Weighted cluster bounds for the spinless t–V model on a two-dimensional net with four-rings, 8-rings and four sites per cell at n = 1/2

Spinless fermions move on an infinite two-dimensional lattice with sites A, B, C and D in each cell. Each cell's bonds, with the far end's cell offset in brackets, are of five types:
  α: A–C
  β: B–C, C–D
  γ: A–A(0,1)
  δ: C–C(1,1)
  ζ: D–B(1,1)
Coordination numbers are 3 for A, 2 for B and D, and 5 for C.

  H = Σ_bonds [−t T_ij + V q_i q_j],

with T_ij = c†_i c_j + h.c. and q_i = n_i − ½. Here t = 1 and V = 1. There are n = 1/2 fermions per site, or 2 per cell, and e is the ground-state energy per site. How well do clusters of 2 to 14 sites bound e from below?

Bounds are rounded outwards (lower ones down, upper ones up), and a tiny safety margin can shift even round values. Unless stated otherwise, gaps and percentages come from the printed numbers.

Single bonds. First write H as a sum of two-site operators h.
  α, 1 per cell (1 = A, 2 = C): h = −T_12 + q_1 q_2. With N = 0 to 2 fermions the lowest levels are 0.25, −1.25 and 0.25.
  β, 2 per cell (1 = B, 2 = C): the same h as α.
  γ, 1 per cell (1 = A, 2 = A): the same h as α.
  δ, 1 per cell (1 = C, 2 = C): the same h as α.
  ζ, 1 per cell (1 = D, 2 = B): the same h as α.
The minima add, so e ≥ [−1.25 + 2 × (−1.25) − 1.25 − 1.25 − 1.25]/4 = −1.8750.

Upper bounds come from trial states. Uncorrelated sites, filled at random, have energy 0. A Hartree–Fock state in a doubled cell (densities that differ by up to 0.54 on equivalent sites) gives e ≤ −0.8280. Separate strips holding 11/12 of the bonds, in matrix-product states of bond dimension 50, give e ≤ −0.7999. A gap is the distance from a lower bound to −0.8280, relative to the energy 0.8280 gained over the uncorrelated sites.

Anderson's clusters. Averaging a ground state over the lattice's symmetries keeps its energy and gives equivalent terms equal means. The equivalent sites are B ~ D. So if a cluster operator h has the same total coefficient, for each type of term, as one cell of H, then 4e = ⟨h⟩, which is at least the lowest level λ of h over all sectors of particle number. Particle–hole symmetry makes a chemical potential unnecessary. A cluster's means refer to the lowest state of h, or to a mixture if there are several. Several clusters (I, II, …) may share h, and then their λ add. In equal sharing, each of them counts once for every symmetric copy that it has per cell. The table gives the lower bound on e when each total is shared equally, and when the shares are optimized. Sites are named by position, so B10 is site B of cell (1,0).
row | sites | shape | bonds | largest sector | equal weights | optimized | gap | seconds
(a) | A00 B00 C00; C00 D00 B11; C00 D00 C11; A00 C00 A01 | path; path; path; path | 1α 1β; 1β 1ζ; 1β 1δ; 1α 1γ | 3 | −1.3100 | −1.2647 | 53% | <0.1
(b) | C00 D00 B11; A00 C00 A01; C00 D00 C11 | path; path; path | 1β 1ζ; 1α 1γ; 1β 1δ | 3 | −1.2647 | −1.2647 | 53% | <0.1
(c) | C00 D00 B11 C11; A00 B00 C00 A01 | 4-ring; path | 2β 1δ 1ζ; 1α 1β 1γ | 6 | −1.4007 | −1.0620 | 28% | <0.1
(d) | C00 D00 B11 C11; A00 A01 C01 A02 | 4-ring; star | 2β 1δ 1ζ; 1α 2γ | 6 | −1.0081 | −1.0081 | 22% | <0.1
(e) | A00 C00 D00 B11 C11; A00 B00 C00 D00 A01 | 4-ring, one dangling site; tree | 1α 2β 1δ 1ζ; 1α 2β 1γ | 10 | −1.1978 | −1.0291 | 24% | <0.1
(f) | A00 C00 D00 B11 C11; A00 A01 C01 A02 A03 | 4-ring, one dangling site; tree | 1α 2β 1δ 1ζ; 1α 3γ | 10 | −1.0089 | −0.9590 | 16% | <0.1
(g) | A00 C00 D00 A01 B11 C11 | 4-ring, two dangling sites | 1α 2β 1γ 1δ 1ζ | 20 | −1.0141 | −1.0127 | 22% | <0.1
(h) | A00 B00 C00 D00 A01 B11 C11 | 4-ring, three dangling sites | 1α 3β 1γ 1δ 1ζ | 35 | −1.0584 | −1.0118 | 22% | <0.1
(i) | A00 A01 C01 D01 A02 B12 C12 | 4-ring, three dangling sites | 1α 2β 2γ 1δ 1ζ | 35 | −0.9388 | −0.9330 | 13% | <0.1
(j) | A00 B00 C00 D00 A01 A11 B11 C11 | 4-ring, four dangling sites | 2α 3β 1γ 1δ 1ζ | 70 | −1.1283 | −1.0020 | 21% | <0.1
(k) | C00 D00 A10 A11 B11 C11 D11 C22 | 4-ring, four dangling sites | 1α 3β 1γ 2δ 1ζ | 70 | −1.0248 | −0.9819 | 19% | <0.1
(l) | C00 D00 A10 A11 B11 C11 D11 B22 C22 | two 4-rings, two dangling sites | 1α 4β 1γ 2δ 2ζ | 126 | −0.9825 | −0.9644 | 16% | <0.1
(m) | A00 C00 D00 A01 C01 D01 B11 C11 B12 C12 | two 4-rings | 2α 4β 1γ 2δ 2ζ | 252 | −0.9978 | −0.9947 | 20% | 0.1
(n) | C00 D00 A10 A11 B11 C11 D11 A12 B22 C22 | two 4-rings, three dangling sites | 1α 4β 2γ 2δ 2ζ | 252 | −0.9074 | −0.8848 | 6.9% | 0.1
(o) | A00 C00 D00 A01 C01 D01 A11 B11 C11 A12 B12 C12 | two 4-rings, 8-ring | 4α 4β 2γ 2δ 2ζ | 924 | −0.9889 | −0.9889 | 19% | 0.1
(p) | C01 D01 A10 A11 C11 A12 B12 C12 D12 A13 B23 C23 | two 4-rings, five dangling sites | 2α 4β 3γ 2δ 2ζ | 924 | −0.9322 | −0.8797 | 6.2% | 0.7
(q) | A00 B00 C00 D00 A01 B01 C01 D01 A11 B11 C11 A12 B12 C12 | two 4-rings, 8-ring, two dangling sites | 4α 6β 2γ 2δ 2ζ | 3432 | −1.0470 | −0.9821 | 19% | 3
(r) | C00 D00 A10 A11 B11 C11 D11 A12 A22 B22 C22 D22 B33 C33 | three 4-rings, four dangling sites | 2α 6β 2γ 3δ 3ζ | 3432 | −0.9256 | −0.8745 | 5.6% | 7
With equal weights (c), (e), (f), (g), (h), (j), (k), (l), (m), (o), (p), (q) and (r) each lose to some smaller cluster. Optimized, (n) with 10 sites beats every equal-weight row. At equal size, optimized (p) beats (o) despite having fewer bonds.

Number the sites as listed, from 1. Row (a) has bonds α 13, β 23 in I, β 12, ζ 23 in II, β 12, δ 13 in III and α 12, γ 13 in IV. Its optimized weights round to
  h on I = 0, so it is unused.
  h on II = −T_12 − T_23 + q_1 q_2 + q_2 q_3.
  h on III = −T_12 − T_13 + q_1 q_2 + q_1 q_3.
  h on IV = −T_12 − T_13 + q_1 q_2 + q_1 q_3.
With 0, 1, 2, … fermions the lowest levels are about 0.000, 0.000, 0.000, 0.000 on I; 0.50, −1.686, −1.686, 0.50 on II; 0.50, −1.686, −1.686, 0.50 on III; 0.50, −1.686, −1.686, 0.50 on IV. The proved minima give e ≥ [−0.0001 − 1.6862 − 1.6862 − 1.6862]/4 ≥ −1.2647.

Row (e) has bonds α 12, β 23 45, δ 25, ζ 34 in I and α 13, β 23 34, γ 15 in II. Its optimized weights round to
  h on I = −0.44 T_12 − 1.02 T_23 − 0.98 T_45 − T_25 − T_34 − 0.4 q_1 q_2 + 1.43 q_2 q_3 + 0.57 q_4 q_5 + q_2 q_5 + q_3 q_4.
  h on II = −0.56 T_13 − T_15 + 1.4 q_1 q_3 + q_1 q_5.
The levels are about 0.90, −2.09, −2.649, −2.649, −2.09, 0.90 on I; 0.60, −1.467, −1.467, −1.467, −1.467, 0.60 on II. The proved minima give e ≥ [−2.6488 − 1.4674]/4 ≥ −1.0291.

Row (f) has bonds α 12, β 23 45, δ 25, ζ 34 in I and α 23, γ 12 24 45 in II. Its optimized weights round to
  h on I = −0.54 T_12 − 1.05 T_23 − 0.95 T_45 − T_25 − T_34 − 0.13 q_1 q_2 + 1.63 q_2 q_3 + 0.37 q_4 q_5 + q_2 q_5 + q_3 q_4.
  h on II = −0.46 T_23 − 0.49 T_12 − 0.47 T_24 − 0.04 T_45 + 1.13 q_2 q_3 + 0.43 q_1 q_2 + 0.6 q_2 q_4 − 0.03 q_4 q_5.
The levels are about 0.97, −2.11, −2.749, −2.749, −2.11, 0.97 on I; 0.53, −1.085, −1.088, −1.088, −1.085, 0.53 on II. The proved minima give e ≥ [−2.7489 − 1.0876]/4 ≥ −0.9592. A separate certificate, not shown, has less rounded coefficients, and its own minima over all particle numbers give −0.9590.

Row (i) has bonds α 23, β 34 67, γ 12 25, δ 37, ζ 46. In its certificate, h is the sum over rows of the coefficient times the average of the operators.
operators | equal share | mean at equal shares (uncertified) | optimized coefficient, rounded
T_ij on β bonds, total −2:
  T_34 | 1/2 | 0.39 | −1.08
  T_67 | 1/2 | 0.55 | −0.92
q_i q_j on β bonds, total 2:
  q_3 q_4 | 1/2 | −0.12 | 2.07
  q_6 q_7 | 1/2 | −0.15 | −0.07
The terms that leave no choice add −T_23 − (T_12 + T_25)/2 − T_37 − T_46 + q_2 q_3 + (q_1 q_2 + q_2 q_5)/2 + q_3 q_7 + q_4 q_6.
The levels are about 1.50, −2.10, −3.45, −3.732, −3.732, −3.45, −2.10, 1.50. The proved minimum gives e ≥ −3.7320/4 = −0.9330. Equal weights let ⟨T_67⟩ exceed ⟨T_34⟩ by 0.16, and the optimum brings both to about 0.24.

Reweighting (i) gains 0.0058, or 5.2% of its gap at equal weights. By the unrounded bounds of separate runs, reweighting only q_i q_j gives 83% of that gain and only T_ij gives 48%.

The gap 0.1050 of (i) splits among the terms of H by the difference of their uncertified means:
term | coefficient per site | mean in the bound | in the best trial state | part of the gap
T_ij on α bonds | −0.25 | 0.51848 | 0.44787 | 0.0177
T_ij on β bonds | −0.5 | 0.23552 | 0.34986 | −0.0572
T_ij on γ bonds | −0.25 | 0.53299 | 0.47963 | 0.0133
T_ij on δ bonds | −0.25 | 0.63130 | 0.25660 | 0.0937
T_ij on ζ bonds | −0.25 | 0.78998 | 0.75249 | 0.0094
q_i q_j on α bonds | 0.25 | −0.11668 | −0.11099 | 0.0014
q_i q_j on β bonds | 0.5 | −0.08778 | −0.08907 | −0.0006
q_i q_j on γ bonds | 0.25 | −0.12985 | −0.10920 | 0.0052
q_i q_j on δ bonds | 0.25 | −0.16175 | −0.08807 | 0.0184
q_i q_j on ζ bonds | 0.25 | −0.20428 | −0.18930 | 0.0037

Result: −0.8745 ≤ e ≤ −0.8280, a gap of 5.6%. The lower bound comes from row (r), by a separate certificate that is not shown.